From DQG towards DQG+T1+T2, one inequality at a time: chlorine trifluoride (ClF₃) with Cl–F2 at 3.4 Å, (4e, 4o)

The model geometry is planar C2v, with these bond lengths in Å: Cl–F1 1.63; Cl–F2, Cl–F3 1.72. Angle: F1–Cl–F2 87°. From there Cl–F2 is set to 3.4 Å, the pieces moving rigidly. H is the Coulomb Hamiltonian of 4 electrons in the 4 natural orbitals of a ¹A′ CASSCF/cc-pVDZ solution, with 20 inner orbitals (15 a′, 5 a″) kept full. This finite model is defined by its integrals in double precision, and its lower bounds say nothing about the continuum.

Orbitals (Cs labels; main atomic weights):
1 (a′): σ(Cl–F1); F1 2p 63%, Cl 3p 34%
2 (a′): mixed; F2 2p 52%, Cl 3p 22%
3 (a′): σ*(Cl–F2, Cl–F3); F2 2p 48%, Cl 3p 26%
4 (a′): σ*(Cl–F1); Cl 3p 50%, F1 2p 31%

The determinant Φ with occupations |2200⟩ lies at −757.2217 hartree. E is H's lowest singlet eigenvalue, in millihartree (mEh) from there, and −E will be called the correlation energy. Starting from the DQG lower bound, how much does each short violated inequality of type T1 or T2 buy?

Energy bounds are rounded outwards (lower ones down, upper ones up). The gaps and percentages that follow come from the printed numbers, and are rounded up where marked ≤.

⟨H⟩ is linear in the one- and two-electron density matrices (the moments), so its minimum under conditions that every state obeys is a lower bound, here certified in interval arithmetic. The minimizing moments are called the optimum. With annihilators a, occupations n = a†a and their total N, ⟨B†B⟩ ≥ 0 for any linear combination B of monomials aa (D), a†a† (Q) or a†a (G). For aaa (T1) or a†aa (T2), the three-electron terms cancel in ⟨B†B + BB†⟩ ≥ 0. The moments are spin-invariant, and obey the sum rules ⟨X(N − 4)⟩ = ⟨XS_z⟩ = 0 for X = 1 or a†a.

Full CI (20 ¹A′ functions) gives a state Ψ with the leading weights |2200⟩ 0.536, |2020⟩ 0.435, |0202⟩ 0.015, |0022⟩ 0.012, |0211⟩ 0.00066, |0121⟩ 0.00048 and occupations 1.942, 1.104, 0.896, 0.057. With such a weight, Φ may lie well above the Hartree–Fock determinant, which would make relative gaps look smaller. Ψ proves E ≤ −303.4710 and is numerically exact, so a lower bound's gap to that is its own slack. DQG gives E ≥ −303.913, a gap of 0.15% of the correlation energy, and DQG+T1+T2 gives E ≥ −303.4711 (≤ 0.000033%, in 0.1 s). Each step below finds a few monomials that expose a violation in the last optimum, imposes the condition on all their combinations (a small block of its matrix), and minimizes again. Progress is given as a share of the way from DQG to DQG+T1+T2. Moments are uncertified, and those of the DQG optimum include the occupations 1.941, 1.108, 0.892, 0.058.

Step 1. The optimum violates T1 on orbitals 1 [σ(Cl–F1)], 2 [mixed], 3 [σ*(Cl–F2, Cl–F3)] and 4 [σ*(Cl–F1)]. Take B₁ = a₄↓a₃↑a₁↑ and B₂ = a₄↓a₂↑a₁↑ (braces are anticommutators).
rounded mean of | Ψ | DQG
{B₁†, B₁} = n₁↑n₃↑n₄↓ + (1−n₁↑)(1−n₃↑)(1−n₄↓) = 1 − n₁↑ − n₃↑ − n₄↓ + n₁↑n₃↑ + n₁↑n₄↓ + n₃↑n₄↓ | 0.0004 | 0.0003
{B₂†, B₂} = n₁↑n₂↑n₄↓ + (1−n₁↑)(1−n₂↑)(1−n₄↓) | 0.0003 | 0.0000
{B₁†, B₂} = [n₁↑n₄↓ − (1−n₁↑)(1−n₄↓)]a†₃↑a₂↑ = −(1 − n₁↑ − n₄↓)a†₃↑a₂↑ | −0.0003 | −0.0017
In the last column B₂ has a mean square of about zero, which by Cauchy–Schwarz leaves no room for such a cross term. For B = B₁ + B₂, ⟨B†B + BB†⟩ = 0.0003 + 0.0000 − 2×0.0017 = −0.0031, against 0.0001 in Ψ. Then E ≥ −303.900, up by 0.013, and 2.9% of the way.

Step 2. The optimum violates T1 on orbitals 1 [σ(Cl–F1)], 2 [mixed], 3 [σ*(Cl–F2, Cl–F3)] and 4 [σ*(Cl–F1)]. Take B₁ = a₃↑a₂↓a₂↑ and B₂ = a₄↑a₃↑a₁↓.
rounded mean of | Ψ | after step 1
{B₁†, B₁} = n₂↑n₂↓n₃↑ + (1−n₂↑)(1−n₂↓)(1−n₃↑) = 1 − n₂↑ − n₂↓ − n₃↑ + n₂↑n₂↓ + n₂↑n₃↑ + n₂↓n₃↑ | 0.0005 | 0.0007
{B₂†, B₂} = n₁↓n₃↑n₄↑ + (1−n₁↓)(1−n₃↑)(1−n₄↑) | 0.0002 | 0.0001
{B₁†, B₂} = −[n₃↑ + (1−n₃↑)]a†₂↑a†₂↓a₄↑a₁↓ = −a†₂↑a†₂↓a₄↑a₁↓ | −0.0002 | −0.0010
In the last column the cross term's size exceeds the Cauchy–Schwarz limit √(0.0007×0.0001) = 0.0003. For B = B₁ + B₂, ⟨B†B + BB†⟩ = 0.0007 + 0.0001 − 2×0.0010 = −0.0012, against 0.0003 in Ψ. Then E ≥ −303.898, up by 0.002, and 3.4% of the way.

Step 3. The optimum violates T1 on orbitals 1 [σ(Cl–F1)], 2 [mixed] and 3 [σ*(Cl–F2, Cl–F3)]. Take B₁ = a₂↓a₂↑a₁↑, B₂ = a₃↓a₃↑a₁↑ and B₃ = a₃↑a₂↓a₁↑.
rounded mean of | Ψ | after step 2
{B₁†, B₁} = n₁↑n₂↑n₂↓ + (1−n₁↑)(1−n₂↑)(1−n₂↓) = 1 − n₁↑ − n₂↑ − n₂↓ + n₁↑n₂↑ + n₁↑n₂↓ + n₂↑n₂↓ | 0.5482 | 0.5391
{B₂†, B₂} = n₁↑n₃↑n₃↓ + (1−n₁↑)(1−n₃↑)(1−n₃↓) | 0.4498 | 0.4595
{B₃†, B₃} = n₁↑n₂↓n₃↑ + (1−n₁↑)(1−n₂↓)(1−n₃↑) | 0.0003 | 0.0002
{B₁†, B₂} = [n₁↑ + (1−n₁↑)]a†₂↑a†₂↓a₃↓a₃↑ = a†₂↑a†₂↓a₃↓a₃↑ | −0.4961 | −0.4959
{B₁†, B₃} = −[n₁↑n₂↓ − (1−n₁↑)(1−n₂↓)]a†₂↑a₃↑ = (1 − n₁↑ − n₂↓)a†₂↑a₃↑ | 0.0007 | 0.0005
{B₂†, B₃} = −[n₁↑n₃↑ − (1−n₁↑)(1−n₃↑)]a†₃↓a₂↓ = (1 − n₁↑ − n₃↑)a†₃↓a₂↓ | −0.0008 | −0.0028
For B = 6B₁ + 7B₂ + 14B₃, the last column gives ⟨B†B + BB†⟩ = 36×0.5391 + 49×0.4595 + 196×0.0002 − 84×0.4959 + 168×0.0005 − 196×0.0028 = −0.1581, against 0.1226 in Ψ. Then E ≥ −303.861, up by 0.037, and 12% of the way.

Step 4. The optimum violates T2 on orbitals 2 [mixed], 3 [σ*(Cl–F2, Cl–F3)] and 4 [σ*(Cl–F1)]. Take B₁ = a†₄↓a₃↑a₂↓ and B₂ = a†₄↓a₄↑a₂↓.
rounded mean of | Ψ | after step 3
{B₁†, B₁} = n₂↓n₃↑(1−n₄↓) + (1−n₂↓)(1−n₃↑)n₄↓ = n₄↓ + n₂↓n₃↑ − n₂↓n₄↓ − n₃↑n₄↓ | 0.0007 | 0.0006
{B₂†, B₂} = n₂↓n₄↑(1−n₄↓) + (1−n₂↓)(1−n₄↑)n₄↓ | 0.0011 | 0.0004
{B₁†, B₂} = [n₂↓(1−n₄↓) − (1−n₂↓)n₄↓]a†₃↑a₄↑ = (n₂↓ − n₄↓)a†₃↑a₄↑ | −0.0002 | −0.0011
In the last column the cross term's size exceeds the Cauchy–Schwarz limit √(0.0006×0.0004) = 0.0005. For B = B₁ + B₂, ⟨B†B + BB†⟩ = 0.0006 + 0.0004 − 2×0.0011 = −0.0012, against 0.0014 in Ψ. Then E ≥ −303.854, up by 0.007, and 13% of the way.

Step 5. The optimum violates T1 on orbitals 1 [σ(Cl–F1)], 2 [mixed], 3 [σ*(Cl–F2, Cl–F3)] and 4 [σ*(Cl–F1)]. Take B₁ = a₄↑a₃↓a₃↑, B₂ = a₄↑a₂↓a₂↑ and B₃ = a₄↑a₃↑a₁↓.
rounded mean of | Ψ | after step 4
{B₁†, B₁} = n₃↑n₃↓n₄↑ + (1−n₃↑)(1−n₃↓)(1−n₄↑) = 1 − n₃↑ − n₃↓ − n₄↑ + n₃↑n₃↓ + n₃↑n₄↑ + n₃↓n₄↑ | 0.54828 | 0.53876
{B₂†, B₂} = n₂↑n₂↓n₄↑ + (1−n₂↑)(1−n₂↓)(1−n₄↑) | 0.45000 | 0.45992
{B₃†, B₃} = n₁↓n₃↑n₄↑ + (1−n₁↓)(1−n₃↑)(1−n₄↑) | 0.00022 | 0.00004
{B₁†, B₂} = [n₄↑ + (1−n₄↑)]a†₃↑a†₃↓a₂↓a₂↑ = a†₃↑a†₃↓a₂↓a₂↑ | −0.49611 | −0.49600
{B₁†, B₃} = −[n₃↑n₄↑ − (1−n₃↑)(1−n₄↑)]a†₃↓a₁↓ = (1 − n₃↑ − n₄↑)a†₃↓a₁↓ | −0.00263 | −0.00247
{B₂†, B₃} = [n₄↑ + (1−n₄↑)]a†₂↑a†₂↓a₃↑a₁↓ = a†₂↑a†₂↓a₃↑a₁↓ | 0.00273 | 0.00401
For B = 6B₁ + 7B₂ − 17B₃, the last column gives ⟨B†B + BB†⟩ = 36×0.53876 + 49×0.45992 + 289×0.00004 − 84×0.49600 + 204×0.00247 − 238×0.00401 = −0.17150, against 0.06520 in Ψ. Then E ≥ −303.837, up by 0.017, and 17% of the way.

Step 6. The optimum violates T1 on orbitals 1 [σ(Cl–F1)], 2 [mixed], 3 [σ*(Cl–F2, Cl–F3)] and 4 [σ*(Cl–F1)]. Take B₁ = a₃↓a₂↑a₁↑ and B₂ = a₄↓a₂↑a₁↑.
rounded mean of | Ψ | after step 5
{B₁†, B₁} = n₁↑n₂↑n₃↓ + (1−n₁↑)(1−n₂↑)(1−n₃↓) = 1 − n₁↑ − n₂↑ − n₃↓ + n₁↑n₂↑ + n₁↑n₃↓ + n₂↑n₃↓ | 0.00022 | 0.00027
{B₂†, B₂} = n₁↑n₂↑n₄↓ + (1−n₁↑)(1−n₂↑)(1−n₄↓) | 0.00029 | 0.00006
{B₁†, B₂} = [n₁↑n₂↑ − (1−n₁↑)(1−n₂↑)]a†₃↓a₄↓ = −(1 − n₁↑ − n₂↑)a†₃↓a₄↓ | −0.00002 | −0.00049
In the last column the cross term's size exceeds the Cauchy–Schwarz limit √(0.00027×0.00006) = 0.00013. For B = B₁ + B₂, ⟨B†B + BB†⟩ = 0.00027 + 0.00006 − 2×0.00049 = −0.00065, against 0.00047 in Ψ. Then E ≥ −303.829, up by 0.008, and 19% of the way.

Step 7. The optimum violates T1 on orbitals 1 [σ(Cl–F1)], 2 [mixed], 3 [σ*(Cl–F2, Cl–F3)] and 4 [σ*(Cl–F1)]. Take B₁ = a₂↑a₁↓a₁↑, B₂ = a₂↓a₂↑a₁↑ and B₃ = a₄↓a₃↑a₂↑.
rounded mean of | Ψ | after step 6
{B₁†, B₁} = n₁↑n₁↓n₂↑ + (1−n₁↑)(1−n₁↓)(1−n₂↑) = 1 − n₁↑ − n₁↓ − n₂↑ + n₁↑n₁↓ + n₁↑n₂↑ + n₁↓n₂↑ | 0.5483 | 0.5415
{B₂†, B₂} = n₁↑n₂↑n₂↓ + (1−n₁↑)(1−n₂↑)(1−n₂↓) | 0.5482 | 0.5415
{B₃†, B₃} = n₂↑n₃↑n₄↓ + (1−n₂↑)(1−n₃↑)(1−n₄↓) | 0.0008 | 0.0004
{B₁†, B₂} = −[n₁↑n₂↑ − (1−n₁↑)(1−n₂↑)]a†₁↓a₂↓ = (1 − n₁↑ − n₂↑)a†₁↓a₂↓ | 0.0000 | −0.0002
{B₁†, B₃} = [n₂↑ + (1−n₂↑)]a†₁↑a†₁↓a₄↓a₃↑ = a†₁↑a†₁↓a₄↓a₃↑ | 0.0136 | 0.0156
{B₂†, B₃} = −[n₂↑ + (1−n₂↑)]a†₁↑a†₂↓a₄↓a₃↑ = −a†₁↑a†₂↓a₄↓a₃↑ | −0.0098 | −0.0165
For B = B₁ − B₂ − 24B₃, the last column gives ⟨B†B + BB†⟩ = 0.5415 + 0.5415 + 576×0.0004 + 2×0.0002 − 48×0.0156 − 48×0.0165 = −0.2270, against 0.4341 in Ψ. Then E ≥ −303.796, up by 0.033, and 26% of the way.

Step 8. The optimum violates T1 on orbitals 2 [mixed], 3 [σ*(Cl–F2, Cl–F3)] and 4 [σ*(Cl–F1)]. Take B₁ = a₄↑a₃↓a₃↑, B₂ = a₄↑a₂↓a₂↑ and B₃ = a₃↑a₂↓a₂↑.
rounded mean of | Ψ | after step 7
{B₁†, B₁} = n₃↑n₃↓n₄↑ + (1−n₃↑)(1−n₃↓)(1−n₄↑) = 1 − n₃↑ − n₃↓ − n₄↑ + n₃↑n₃↓ + n₃↑n₄↑ + n₃↓n₄↑ | 0.54828 | 0.53958
{B₂†, B₂} = n₂↑n₂↓n₄↑ + (1−n₂↑)(1−n₂↓)(1−n₄↑) | 0.45000 | 0.45899
{B₃†, B₃} = n₂↑n₂↓n₃↑ + (1−n₂↑)(1−n₂↓)(1−n₃↑) | 0.00052 | 0.00039
{B₁†, B₂} = [n₄↑ + (1−n₄↑)]a†₃↑a†₃↓a₂↓a₂↑ = a†₃↑a†₃↓a₂↓a₂↑ | −0.49611 | −0.49605
{B₁†, B₃} = [n₃↑ + (1−n₃↑)]a†₃↓a†₄↑a₂↓a₂↑ = a†₃↓a†₄↑a₂↓a₂↑ | 0.00421 | 0.00402
{B₂†, B₃} = [n₂↑n₂↓ − (1−n₂↑)(1−n₂↓)]a†₄↑a₃↑ = −(1 − n₂↑ − n₂↓)a†₄↑a₃↑ | −0.00426 | −0.00558
For B = 6B₁ + 7B₂ + 14B₃, the last column gives ⟨B†B + BB†⟩ = 36×0.53958 + 49×0.45899 + 196×0.00039 − 84×0.49605 + 168×0.00402 − 196×0.00558 = −0.09469, against 0.08908 in Ψ. Then E ≥ −303.792, up by 0.004, and 27% of the way.

Some later steps, taken in the same way:
step | type | the block's lowest eigenvalue | E ≥ | of the way | gap over −E
10 | T1 | −0.00044 | −303.767 | 33% | 0.098%
15 | T1 | −0.00023 | −303.721 | 43% | 0.082%
20 | T1 | −0.00013 | −303.673 | 54% | 0.067%
30 | T1 | −0.00018 | −303.589 | 73% | 0.039%
40 | T1 | −0.000027 | −303.577 | 76% | 0.035%

At step 10, withdrawing the block of step 1, 2, 3, 4, 5, 6, 7 or 8 would cost 0.013, under 0.001, 0.040, under 0.001, 0.020, 0.001, 0.039 or 0.009 mEh. After step 40, the whole matrices still have an eigenvalue of −0.00040 in T1 and −0.00086 in T2.